Lattice gas on a chain with the infinite-range repulsion 256(3/4)ʳ, altered at short range

Each site of an infinite chain holds at most one classical particle, and every pair at distance r costs V(r) = 256(3/4)ʳ, except that V(1) = 108 and V(2) = 108. Bound the least energy per site, E₀, over all configurations of density θ = 1/5, 3/10, 4/11 or 3/7.

Bounds, including those on the terms of a sum, are rounded outwards (lower ones down, upper ones up) after allowing for numerical error, so even a round value can move by one in the last place. Gaps come from the printed bounds.

Number the particles along the chain. The distance from one to its k-th successor is an integer with mean k/θ. If a potential U is convex, Jensen's inequality says that it costs least when that distance takes only the two nearest integers. Summing over k gives Hubbard's lower bound.

Here V = 108, 108, 108, 81, 243/4, 729/16, … is not convex, as its second difference is −27 at r = 3. The greatest convex U below V differs from it in U(2) = 95.5125, U(3) = 3321/40, U(4) = 70.5375 and U(5) = 1161/20.

Another bound treats distances below R exactly, by a linear program over the frequencies of R-site windows. The positive tail can be dropped, or kept as a convex potential by extending it linearly inwards. For R = 3 the extension is 162 and 135 at r = 1 and 2, which leaves −54 and −27 for the windows. Hubbard's bound on the convex part is then added to theirs.

At θ = 1/5, k = 1 costs at least U(5) = 58.05 per particle. Each further step in k adds 5 to the distances, and all those terms add at least 18.901. The sum, times θ, gives E₀ ≥ 15.390. The most even pattern, 10000 repeated, has E ≤ 15.931. No period of up to 18 sites does better. So Hubbard's bound leaves a gap of 3.4% of that energy. The table gives the lower bounds from windows, with their gaps.

R | tail dropped | tail kept
3 | 0 (100%) | −0.270 (102%)
6 | 4.319 (73%) | 15.390 (3.4%)
8 | 9.257 (42%) | 15.445 (3.1%)
10 | 12.150 (24%) | 15.886 (0.28%)

So 15.886 ≤ E₀ ≤ 15.931.

At θ = 3/10, k = 1 to 3 cost at least (2U(3) + U(4))/3 = 78.8625, (U(6) + 2U(7))/3 ≥ 37.9687 and U(10) ≥ 14.4162 per particle. Each further 3 in k adds 10 to the distances, and all those terms add at least 9.0337. The sum, times θ, gives E₀ ≥ 42.084. The most even pattern, 1001001000 repeated, has E ≤ 48.126. Domains that repeat 1100000 on 7/20 and 1100001100000 on 13/20 of the chain do better, with E ≤ 43.471. So Hubbard's bound leaves a gap of 3.2%.

R | tail dropped | tail kept
3 | 0 (100%) | 23.825 (45%)
6 | 19.237 (56%) | 42.219 (2.9%)
8 | 30.986 (29%) | 42.326 (2.6%)
10 | 37.528 (14%) | 43.066 (0.93%)

So 43.066 ≤ E₀ ≤ 43.471.

At θ = 4/11, k = 1 to 4 cost at least (U(2) + 3U(3))/4 ≥ 86.146, (U(5) + U(6))/2 ≥ 51.806, (3U(8) + U(9))/4 ≥ 24.027 and U(11) ≥ 10.812 per particle. Each further 4 in k adds 11 to the distances, and all those terms add at least 9.039. The sum, times θ, gives E₀ ≥ 66.120. The most even pattern, 10100100100 repeated, has E ≤ 74.559. Domains that repeat 11000110000110000 on 51/77 and 1110000110000 on 26/77 of the chain do better, with E ≤ 69.162. So Hubbard's bound leaves a gap of 4.4%.

R | tail dropped | tail kept
3 | 4.909 (93%) | 47.558 (31%)
6 | 36.664 (47%) | 67.117 (3.0%)
8 | 50.663 (27%) | 67.651 (2.2%)
10 | 59.100 (15%) | 68.093 (1.5%)

So 68.093 ≤ E₀ ≤ 69.162.

At θ = 3/7, k = 1 to 3 cost at least (2U(2) + U(3))/3 = 91.35, (U(4) + 2U(5))/3 = 62.2125 and U(7) ≥ 34.1718 per particle. Each further 3 in k adds 7 to the distances, and all those terms add at least 35.9963. The sum, times θ, gives E₀ ≥ 95.884. The most even pattern, 1010100 repeated, has E ≤ 105.287. Repeating 1110000 does better, with E ≤ 99.846. So Hubbard's bound leaves a gap of 4.0%.

R | tail dropped | tail kept
3 | 15.428 (85%) | 78.286 (22%)
6 | 54.964 (45%) | 98.054 (1.8%)
8 | 77.817 (22%) | 98.054 (1.8%)
10 | 88.446 (11%) | 99.026 (0.82%)

So 99.026 ≤ E₀ ≤ 99.846.

The linear programs took 0.6 s.